⁷⁶Rb in the p3/2–f5/2–p1/2 shell model with a surface delta force, spin 4

⁷⁶Rb is modelled as nine protons and eleven neutrons outside an inert ⁵⁶Ni core, in the finite basis of the orbits 1p3/2, 0f5/2 and 1p1/2 at ε = 0, 0.8 and 1.1 MeV. They interact only through the surface delta force −4πA δ(Ω₁₂), with all radial integrals set to 1 and A = 0.4 MeV for pairs of isospin 0 and 0.25 MeV for isospin 1. Bound E, the lowest of the 65 levels with spin I = 4.

Bounds are rounded outwards (lower ones down, upper ones up). Gaps come from the printed numbers.

Diagonal elements of the interaction V, in MeV:
p3/2–p3/2, J = 0…3: −0.50, −0.48, −0.10, −0.48
p3/2–f5/2, J = 1…4: −1.44, −0.57, −0.30, −0.57 (T = 0) and 0, −0.09, 0, −0.29 (T = 1)
p3/2–p1/2, J = 1, 2: −0.80, −0.48 (T = 0) and 0, −0.20 (T = 1)
f5/2–f5/2, J = 0…5: −0.75, −0.65, −0.17, −0.37, −0.07, −0.57
f5/2–p1/2, J = 2, 3: −0.32, −0.80 (T = 0) and −0.30, 0 (T = 1)
p1/2–p1/2, J = 0, 1: −0.25, −0.40
Between J = 0 pairs in p3/2, f5/2, p1/2, V ≈ [−0.50, −0.61, −0.35; −0.61, −0.75, −0.43; −0.35, −0.43, −0.25].

Average over all determinants of protons (p3/2)⁴ (f5/2)⁵, neutrons (p3/2)⁴ (f5/2)⁶ (p1/2)¹. Pair counts times means of the unrounded V, isospin 0 then 1, are 10·(−0.480) + 18·(−0.167) for p3/2–p3/2, 22·(−0.600) + 66·(−0.125) for p3/2–f5/2, 2·(−0.600) + 6·(−0.125) for p3/2–p1/2, 17.5·(−0.514) + 37.5·(−0.150) for f5/2–f5/2 and 2.5·(−0.600) + 8.5·(−0.125) for f5/2–p1/2. With Σε = 9.9, this centroid, taken without regard to spin, is −38.49.

H is the sum over 190 pairs of V + (ε₁ + ε₂)/19, whose lowest eigenvalues, with their (J, T), are at least −2.340 (1, 0), −1.440 (0, 1), −1.328 (1, 0), −1.311 (2, 0), −1.286 (3, 0), −0.789 (2, 1), −0.564 (3, 0), −0.530 (4, 0), −0.488 (5, 0) and −0.308 (4, 1). So E ≥ 190·(−2.340) ≥ −444.60. By Yang's bound one pair state holds at most 20·6/(2·24) = 5/2 pairs, so filling the multiplets gives E ≥ (15/2)·(−2.340) + (15/2)·(−1.440) + (15/2)·(−1.328) + (25/2)·(−1.311) + (35/2)·(−1.286) + (75/2)·(−0.789) + (35/2)·(−0.564) + (45/2)·(−0.530) + (55/2)·(−0.488) + (65/2)·(−0.308) ≥ −152.02.

Minimizing ⟨H⟩ over two-body density matrices that obey necessary conditions gives a lower bound. Coupled to good angular momentum, the matrix has 63 entries, with ⟨I²⟩ = 20 (which fixes the spin only on average) and ⟨T²⟩ ≥ 2. D, Q and G require ⟨O†O⟩ ≥ 0 for O = aa, a†a† and a†a, and T1 and T2 require ⟨O†O + OO†⟩ ≥ 0 for a†a†a† and a†a†a, in blocks labelled by the rank and isospin of O. Where a row's optimum clearly violates a block not yet imposed, one is named. The last row gives up isospin averaging, to fix exactly Z = 9 valence protons.
conditions | blocks, largest size | E ≥ | gap | violated eigenvalue | time
D | 10, 5 | −207.17 | 11453% | G(1, 0): −9.7 | 40 ms
DQ | 20, 5 | −42.16 | 151% | G(1, 0): −0.15 | 50 ms
DG | 22, 8 | −44.62 | 320% | Q(1, 0): −0.17 | 90 ms
DQG | 32, 8 | −41.43 | 101% | T2(1/2, 1/2): −0.084 | 0.1 s
+T1 | 45, 22 | −41.43 | 101% | T2(1/2, 1/2): −0.084 | 0.2 s
+T2 | 60, 66 | −41.09 | 78% | – | 2 s
+sharp Z | 64, 130 | −40.41 | 32% | – | 23 s
From above, diagonalization (132 states, 0.1 s) gives −39.95. So −40.41 ≤ E ≤ −39.95 MeV, with the lower bound from the +sharp Z row, whose own certificate isn't printed. Gaps to that upper bound are shares of 1.46 MeV, the trial state's gain below the centroid.

In the trial state, the DQG certificate's squares make up its gap of 1.48 MeV (Q 51%, G 49%). Of its 12 G blocks, these matter most. Listed, from unrounded values, are the lowest eigenvalue at the DQ optimum, the MeV lost if the block is dropped, its squares' value in the trial state, and the main transitions in its leading square.
block | eigenvalue | loss | value | transitions
(1, 0) | −0.15 | 0.51 | 0.28 | 63% f5/2→p3/2, 20% p3/2→p3/2, 11% p1/2→p1/2
(2, 0) | −0.14 | 0.084 | 0.34 | 58% p1/2→p3/2, 24% f5/2→p1/2, 8% p3/2→p1/2
(0, 1) | −0.07 | 0.024 | 0.09 | 84% p1/2→p1/2, 13% p3/2→p3/2

The orbits' occupations (uncertified), and the number of pairs in the fullest J = 0 isotriplet:
optimum | p3/2 | f5/2 | p1/2 | pairs
DQ | 6.74 | 10.03 | 3.24 | 2.89
DQG | 7.29 | 9.55 | 3.15 | 2.56
+T1 | 7.29 | 9.55 | 3.15 | 2.56
+T2 | 7.26 | 9.73 | 3.00 | 2.64
diagonalization | 7.56 | 9.44 | 3.00 | 2.76

With ⟨H⟩ ≤ −39.95 added, the last rung proves that the lowest state has, on average, 6.69 to 7.96 nucleons in p3/2, 8.70 to 10.68 in f5/2 and 1.87 to 3.72 in p1/2. So f5/2 holds at least 0.32 fewer than the 11 of simple filling.